Bounds from concavity in the spinless t–V model on a chain with triangles and four sites per cell at n = 3/8

Spinless fermions move on an infinite one-dimensional lattice with sites A, B, C and D in each cell. Each cell's bonds, with the far end's cell offset in brackets, are of four types:
  α: A–C, A–C(1)
  β: B–C
  γ: B–D
  δ: C–C(1)
Coordination numbers are 2 for A and B, 5 for C, and 1 for D.

  H = Σ_bonds [−t T_ij + V n_i n_j],

with T_ij = c†_i c_j + h.c. and n_i = c†_i c_i. Here t = 1 and V = 1.5. There are n = 3/8 fermions per site, or 3/2 per cell, and e is the ground-state energy per site. What do energy bounds at other values of V prove about w = ⟨∂H/∂V⟩ per site, in any ground state at V = 1.5?

Bounds on e and w are rounded outwards (lower ones down, upper ones up). Gaps come from the printed numbers.

Here w = 0.5⟨n_i n_j on α bonds⟩ + 0.25⟨n_i n_j on β bonds⟩ + 0.25⟨n_i n_j on γ bonds⟩ + 0.25⟨n_i n_j on δ bonds⟩, averaged over equivalent terms. The ground state at V = 1.5 is a trial state at any other V, so e(V) ≤ e(1.5) + (V − 1.5)w. A lower bound at a larger V therefore limits w from below, and one at a smaller V from above.

Lower bounds come from Anderson's argument. In a symmetry-averaged state equivalent terms have equal means, so one cell of H − μ Σ n_i has the same mean as any cluster operator h with the same total coefficient for each type of term. That mean is at least the lowest level of h over all particle numbers. The coefficients are optimized on the sites A0 C0 A1 B1 C1 D1, and then on A0 C0 A1 B1 C1 A2 B2 C2 D2 A3 B3 C3 C4, there with T_ij and n_i n_j allowed on further pairs, in 4 s a point. Sites are named by position, so B1 is site B of cell 1. Upper bounds are from matrix-product states of bond dimension up to 56. The gap between the two is given relative to the energy that the upper bound gains over uncorrelated sites, filled at random.

At V = 1.5, with sites numbered from 1 as listed, the coefficients on six sites, at μ = 0.11, round to
  h = 0.25 T_12 − 1.12 T_15 − 1.13 T_35 − T_45 − T_46 − T_25 + 0.69 n_1 n_2 + 1.14 n_1 n_5 + 1.17 n_3 n_5 + 1.5 n_4 n_5 + 1.5 n_4 n_6 + 1.5 n_2 n_5 − 0.25 n_1 + 0.14 n_3 − 0.11 n_4 − 0.64 n_2 + 0.53 n_5 − 0.11 n_6.
With 0, 1, 2, … fermions the lowest levels are about 0.00, −2.02, −2.704, −2.707, −2.11, 0.27, 7.06. The proved minimum gives e ≥ [−2.7068 + 0.11 × 1.5]/4 ≥ −0.6355. A separate certificate, not shown, has less rounded coefficients, and its own minimum over all particle numbers gives −0.6348.

At V = 3, the coefficients on six sites, at μ = −0.01, round to
  h = 0.55 T_12 − 1.19 T_15 − 1.36 T_35 − T_45 − T_46 − T_25 + 1.25 n_1 n_2 + 2.29 n_1 n_5 + 2.46 n_3 n_5 + 3 n_4 n_5 + 3 n_4 n_6 + 3 n_2 n_5 − 0.5 n_1 + 0.51 n_3 + 0.01 n_4 − 0.71 n_2 + 0.72 n_5 + 0.01 n_6.
The levels are about 0.00, −1.97, −2.374, −2.373, −1.12, 2.91, 15.04. The proved minimum gives e ≥ [−2.3737 − 0.01 × 1.5]/4 ≥ −0.5972. A separate certificate with less rounded coefficients gives −0.5962.

The table's other lower bounds, including all those on 13 sites, come from separate certificates that are not shown. Unless stated otherwise, what follows uses the better lower bound in each row.
V | lower bound, 6 sites | lower bound, 13 sites | upper bound | uncorrelated sites | gap
0 | −0.7037 | −0.6418 | – | – | –
0.375 | −0.6817 | −0.6117 | – | – | –
0.75 | −0.6635 | −0.5871 | −0.5770 | 0.1318 | 1.4%
1.125 | −0.6481 | −0.5668 | – | – | –
1.5 | −0.6348 | −0.5496 | −0.5389 | 0.2637 | 1.3%
2.25 | −0.6131 | −0.5224 | – | – | –
3 | −0.5962 | −0.5021 | −0.4909 | 0.5273 | 1.1%
4.5 | −0.5727 | −0.4743 | – | – | –
6 | −0.5572 | −0.4564 | – | – | –

The chords from V = 1.5 are:
  to 0: w ≤ (−0.5389 + 0.6418)/1.5 ≤ 0.069
  to 0.375: w ≤ (−0.5389 + 0.6117)/1.125 ≤ 0.065
  to 0.75: w ≤ (−0.5389 + 0.5871)/0.75 ≤ 0.065
  to 1.125: w ≤ (−0.5389 + 0.5668)/0.375 ≤ 0.075
  to 2.25: w ≥ (−0.5224 + 0.5389)/0.75 ≥ 0.022
  to 3: w ≥ (−0.5021 + 0.5389)/1.5 ≥ 0.024
  to 4.5: w ≥ (−0.4743 + 0.5389)/3 ≥ 0.021
  to 6: w ≥ (−0.4564 + 0.5389)/4.5 ≥ 0.018
So 0.024 ≤ w ≤ 0.065, from V = 3 and 0.75. The trial state has 0.043 (uncertified). With six sites the range is −0.005 to 0.110. The short chord to 2.25 is not the best, and over so small a step the gap 0.0107 amounts to 0.014 in w.

At V = 0.75 the best chords go to 1.5 and 0: w ≥ (−0.5496 + 0.5770)/0.75 ≥ 0.036 and w ≤ (−0.5770 + 0.6418)/0.75 ≤ 0.087, against 0.060 in the trial state.
At V = 3 the best chords go to 6 and 1.5: w ≥ (−0.4564 + 0.4909)/3 ≥ 0.011 and w ≤ (−0.4909 + 0.5496)/1.5 ≤ 0.040, against 0.024 in the trial state.
These two ranges overlap, so they do not prove that w changes at all. Concavity also fills in the table: e(1.875) is at least the average of −0.5496 and −0.5224, so at least −0.5360, and at most −0.5389 + 0.375 × (0.065) ≤ −0.5145.